Eight protons and eleven neutrons in the 0h11/2 shell with a delta force: bounds on the lowest I = 27/2, T = 3/2 level

Eight protons and eleven neutrons occupy one j = 11/2 orbit, a finite basis of 24 states. In MeV,
H = −2 n₀ − 2.04 n₁ − 0.49 n₂ − 0.85 n₃ − 0.26 n₄ − 0.64 n₅ − 0.16 n₆ − 0.61 n₇ − 0.11 n₈ − 0.71 n₉ − 0.06 n₁₀ − 1.32 n₁₁,
where n_J counts the pairs of angular momentum J = 0, …, 11 (isospin 1 for even J, 0 for odd). The pair energies are those of an attractive contact force whose spin-triplet strength is 2 times its singlet strength, scaled and rounded. Bound E, the lowest of the 13 levels with total spin I = 27/2 and isospin T = 3/2.

Bounds are rounded outwards (lower ones down, upper ones up), and the certificate's collected terms down. Gaps and percentages come from the printed numbers.

⟨H⟩ depends only on the mean n_J ≥ 0, so minimizing it under any conditions that every state obeys bounds E from below. There are 19·18/2 = 171 pairs, so E ≥ 171·(−2.04) = −348.84. Written as a sum over pairs, T² fixes Y = n₀ + n₂ + n₄ + n₆ + n₈ + n₁₀ at T(T + 1)/2 + 3·19·17/8 = 123. Likewise I² fixes X = 2 n₁ + 6 n₂ + 12 n₃ + 20 n₄ + 30 n₅ + 42 n₆ + 56 n₇ + 72 n₈ + 90 n₉ + 110 n₁₀ + 132 n₁₁ at I(I + 1) + 19·17·j(j + 1) = 783/4 + 46189/4 = 11743. These sum rules give −214.001, at n₀ ≈ 73.85, n₁₀ ≈ 49.15 and n₁₁ = 48.

The square of the rank-k multipole operator (k = 2, …, 11) can't be negative. Recoupled into pairs, it is G_k = 19 + 2 Σ R_k(J) n_J ≥ 0, with R_k(J) = −12(−1)^J{11/2 11/2 J; 11/2 11/2 k} (a 6j symbol). The isovector one (k ≥ 1) is G′_k = 57 + 2 (Σ_(J even) − 3 Σ_(J odd)) R_k(J) n_J ≥ 0. The five holes form pairs too. In a channel of w = 2J + 1 (singlet) or 3(2J + 1) (triplet) states, reordering the operators counts h_J = n_J + w(1 − 2·19/24) ≥ 0 of them, so n₀ ≥ 7/4, n₁ ≥ 7/4, n₂ ≥ 35/4, n₃ ≥ 49/12, n₄ ≥ 63/4, n₅ ≥ 77/12, n₆ ≥ 91/4, n₇ ≥ 35/4, n₈ ≥ 119/4, n₉ ≥ 133/12, n₁₀ ≥ 147/4 and n₁₁ ≥ 161/12. The SO(5) quasi-spin Casimir gives n₀ = [(19 − v)(11 − v)/4 + t(t + 1) − 15/4]/12 at seniority v and reduced isospin t. State counting allows (v, t) = (3, 3/2), (3, 1/2) and (5, 3/2), with n₀ = 8/3, 29/12 and 7/4, so n₀ ≤ 8/3.

Of these 34 inequalities the minimum violates 21. Each step imposes the violated one that raises the bound most. Only the closest runners-up are named, and bounds come from the unrounded minima.
1. Imposing n₀ ≤ 8/3 gives E ≥ −117.046, at n₀ = 8/3, n₁ = 48, n₂ ≈ 15.29 and n₁₀ ≈ 105.05. In its place, G′₁₁ (which was −91) would give −130.788, G₅ (which was −154) would give −142.091 and G₇ (which was −134) would give −146.432.
2. G′₁₁ = 57 − (1352078 n₀ + 3432198 n₁ + 817190 n₂ + 1470942 n₃ + 245157 n₄ + 302841 n₅ + 33649 n₆ + 26565 n₇ + 1771 n₈ + 759 n₉ + 23 n₁₀ + 3 n₁₁)/676039 is −211 there. Imposing G′₁₁ ≥ 0 gives E ≥ −98.682, at n₀ = 8/3, n₂ ≈ 41.94, n₆ ≈ 16.31, n₈ ≈ 62.09 and n₁₁ = 48. In its place, G₃ (which was −173) would give −101.591, n₉ ≥ 133/12 would give −106.338 and n₇ ≥ 35/4 would give −106.488.
3. G′₁ = 57 − (286 n₀ − 834 n₁ + 262 n₂ − 714 n₃ + 206 n₄ − 498 n₅ + 118 n₆ − 186 n₇ − 2 n₈ + 222 n₉ − 154 n₁₀ + 726 n₁₁)/143 is −281 there. Imposing G′₁ ≥ 0 gives E ≥ −80.178, at n₀ = 8/3, n₁ ≈ 8.69, n₅ ≈ 13.59, n₆ = 791/32, n₈ ≈ 95.61 and n₁₁ ≈ 25.72. In its place, n₉ ≥ 133/12 would give −91.321.
4. G′₂ = 57 + (10010 n₀ − 27510 n₁ + 7562 n₂ − 15990 n₃ + 2690 n₄ + 210 n₅ − 2590 n₆ + 13314 n₇ − 5110 n₈ + 12090 n₉ − 550 n₁₀ − 18150 n₁₁)/5005 is −189 there. Imposing G′₂ ≥ 0 gives E ≥ −76.946, at n₀ = 8/3, n₁ ≈ 4.77, n₄ ≈ 59.05, n₅ ≈ 12.82, n₇ ≈ 7.73, n₁₀ ≈ 61.29 and n₁₁ ≈ 22.68. In its place, n₉ ≥ 133/12 would give −77.236.
5. Imposing n₉ ≥ 133/12 gives E ≥ −75.300, at n₀ = 8/3, n₁ ≈ 5.65, n₄ ≈ 44.76, n₅ ≈ 12.89, n₆ ≈ 18.90, n₉ = 133/12, n₁₀ ≈ 56.67 and n₁₁ ≈ 18.37. In its place, n₃ ≥ 49/12 would give −75.729.
6. Imposing n₃ ≥ 49/12 gives E ≥ −74.139, at n₀ = 8/3, n₁ ≈ 3.91, n₃ = 49/12, n₄ ≈ 48.52, n₅ ≈ 10.31, n₆ ≈ 13.93, n₉ = 133/12, n₁₀ ≈ 57.88 and n₁₁ ≈ 18.61. In its place, G₄ (which was −66) would give −74.629.
7. G₄ = 19 + (6006 n₀ + 4326 n₁ + 1614 n₂ − 1058 n₃ − 2593 n₄ − 2345 n₅ − 525 n₆ + 1659 n₇ + 2373 n₈ + 333 n₉ − 2871 n₁₀ + 1089 n₁₁)/3003 is −71.2 there. Imposing G₄ ≥ 0 gives E ≥ −73.346, at n₀ = 8/3, n₁ ≈ 5.01, n₂ ≈ 11.55, n₃ = 49/12, n₆ ≈ 57.57, n₇ ≈ 11.95, n₈ ≈ 5.22, n₉ = 133/12, n₁₀ ≈ 45.99 and n₁₁ ≈ 15.87. In its place, n₈ ≥ 119/4 would give −73.515.
8. Imposing n₅ ≥ 77/12 gives E ≥ −73.227, at n₀ = 8/3, n₁ ≈ 3.25, n₂ ≈ 17.26, n₃ = 49/12, n₅ = 77/12, n₆ ≈ 45.17, n₇ ≈ 6.35, n₈ ≈ 11.78, n₉ = 133/12, n₁₀ ≈ 46.12 and n₁₁ ≈ 16.81. In its place, G′₄ (which was −39) would give −73.232.
9. Imposing n₇ ≥ 35/4 gives E ≥ −72.248, at n₀ = 8/3, n₁ ≈ 1.85, n₂ ≈ 24.57, n₃ = 49/12, n₅ = 77/12, n₆ ≈ 6.12, n₇ = 35/4, n₈ ≈ 61.66, n₉ = 133/12, n₁₀ ≈ 27.99 and n₁₁ ≈ 15.82. In its place, n₈ ≥ 119/4 would give −73.196.
10. G₃ = 19 − (6006 n₀ + 4998 n₁ + 3198 n₂ + 1006 n₃ − 1058 n₄ − 2450 n₅ − 2730 n₆ − 1722 n₇ + 294 n₈ + 2358 n₉ + 2574 n₁₀ − 2178 n₁₁)/3003 is −28.4 there. Imposing G₃ ≥ 0 gives E ≥ −70.908, at n₀ = 8/3, n₁ ≈ 1.85, n₂ ≈ 18.68, n₃ = 49/12, n₅ = 77/12, n₆ ≈ 42.73, n₇ = 35/4, n₈ ≈ 12.27, n₉ = 133/12, n₁₀ ≈ 46.66 and n₁₁ ≈ 15.82. In its place, G₁₁ (which was −9.3) would give −71.291.
11. G₅ = 19 − (14586 n₀ + 8466 n₁ − 102 n₂ − 5950 n₃ − 5695 n₄ − 307 n₅ + 4953 n₆ + 4269 n₇ − 2445 n₈ − 5625 n₉ + 4851 n₁₀ − 1089 n₁₁)/7293 is −34.8 there. Imposing G₅ ≥ 0 gives E ≥ −69.861, at n₀ = 8/3, n₁ ≈ 1.85, n₂ ≈ 13.57, n₃ = 49/12, n₄ ≈ 7.76, n₅ = 77/12, n₆ ≈ 25.31, n₇ = 35/4, n₈ ≈ 39.03, n₉ = 133/12, n₁₀ ≈ 34.66 and n₁₁ ≈ 15.82. In its place, n₄ ≥ 63/4 would give −69.924.
12. Imposing n₄ ≥ 63/4 gives E ≥ −69.818, at n₀ = 8/3, n₁ ≈ 1.85, n₂ ≈ 11.26, n₃ = 49/12, n₄ = 63/4, n₅ = 77/12, n₆ ≈ 23.86, n₇ = 35/4, n₈ ≈ 29.03, n₉ = 133/12, n₁₀ ≈ 40.43 and n₁₁ ≈ 15.82. In its place, G₈ (which was −10) would give −69.830.
13. Imposing n₈ ≥ 119/4 gives E ≥ −69.799, at n₀ = 8/3, n₁ ≈ 1.85, n₂ ≈ 11.20, n₃ = 49/12, n₄ = 63/4, n₅ = 77/12, n₆ ≈ 23.55, n₇ = 35/4, n₈ = 119/4, n₉ = 133/12, n₁₀ ≈ 40.08 and n₁₁ ≈ 15.82.
Now all 34 hold, and G′₁₁, G′₂, G₄ and G₅ are no longer tight. For a certificate, subtract the conditions with rounded multipliers, collect terms, and give all 171 pairs the lowest coefficient:
H ≥ H − 1.3973 (8/3 − n₀) − 0.0013988 G′₁ − 0.91295 h₉ − 1.0255 h₃ − 1.0577 h₅ − 1.0123 h₇ − 0.095239 G₃ − 0.039802 h₄ − 0.027575 h₈ − 1.488 (Y − 123) − 0.0039052 (X − 11743)
≥ 254.665116 − 1.897425 n₀ − 1.897459 n₁ − 1.897446 n₂ − 1.897442 n₃ − 1.897446 n₄ − 1.897429 n₅ − 1.897446 n₆ − 1.897424 n₇ − 1.897445 n₈ − 1.897464 n₉ − 1.897445 n₁₀ − 1.897460 n₁₁
≥ 254.665116 − 171·1.897464 ≥ −69.802. The unrounded certificate, which isn't printed, proves the stronger −69.799.
Leaving out one group at a time, the linear program falls to −72.244 without the hole pairs, to −71.313 without seniority, to −70.370 without the odd-rank G_k and to −69.800 without the G′_k, and can spare the even-rank G_k.

Trial states in this sector bound E from above. One of greatest G₂, with n_J ≈ 2.05, 2.06, 9.94, 4.25, 17.15, 6.44, 23.29, 8.75, 30.54, 11.35, 40.03, 15.15, gives E ≤ −68.244. The best I = 27/2, T = 3/2 vector in 53 determinants (60 ms), with n_J ≈ 2.45, 2.18, 9.46, 4.12, 16.65, 6.46, 23.52, 8.86, 31.00, 11.52, 39.91, 14.87, gives E ≤ −68.724. The best vector's excess of 1.078 MeV over −69.802 comes from the certificate's terms (multiplier times value in the unrounded state), led by 0.91295·0.434 for h₉ (37%), 1.3973·0.214 for (8/3 − n₀) (28%), 1.0123·0.113 for h₇ (11%), 0.095239·1.11 for G₃ (10%) and 1.0577·0.0389 for h₅ (4%).

For O of the form a†a†a† (T1) or a†a†a (T2), the three-body terms of O†O + OO† ≥ 0 cancel, which leaves 61 matrix conditions on the n_J, of size ≤ 12. Step 13 violates eleven, above all T2 at rank 11/2 and isospin 1/2. That one implies −72 n₀ + 184 n₁ − 46 n₂ + 95 n₃ − 12 n₄ + 53 n₅ − n₆ + 21 n₇ + 6 n₈ − 13 n₉ + 8 n₁₀ − 44 n₁₁ ≥ 0, where step 13 has −8.6, and this cut alone gives −69.798. With all 61, a minimum (uncertified) has n_J ≈ 2.67, 2.10, 10.21, 4.08, 16.28, 6.42, 23.25, 8.75, 30.89, 11.08, 39.71, 15.56.
conditions | E ≥ | gap | time
sum rules | −214.001 | 7319% | <1 ms
linear program | −69.799 | 54% | 6 ms
+ T1 | −69.799 | 54% | 40 ms
+ T2 | −69.686 | 48% | 0.1 s
Gaps to the upper bound are shares of the 1.985 MeV of binding below −66.739, the mean energy of all T = 3/2 states. So −69.686 ≤ E ≤ −68.724 MeV, with the lower bound from the T2 row, whose own certificate isn't printed.

Nearby spins have these numbers of levels, two lower bounds and upper bound.
I | levels | linear program | + T1, T2 | E ≤
19/2 | 22 | −70.173 | −70.071 | −68.666
21/2 | 20 | −70.091 | −69.987 | −68.573
23/2 | 18 | −70.002 | −69.895 | −68.660
25/2 | 15 | −69.555 | −69.445 | −68.061
27/2 | 13 | −69.799 | −69.686 | −68.724
29/2 | 10 | −69.336 | −69.219 | −68.055
31/2 | 8 | −69.215 | −69.092 | −68.015
33/2 | 6 | −68.153 | −68.019 | −66.916
A further trial vector, of unrestricted spin, puts the lowest T = 3/2 level at or below −70.092. Run on all 22 possible spins, listed or not, the linear program leaves I ≤ 19/2 for it, the least bound among the rest being −70.091 at I = 21/2. Adding T1 and T2 leaves I ≤ 17/2, the least bound among the rest being −70.071 at I = 19/2.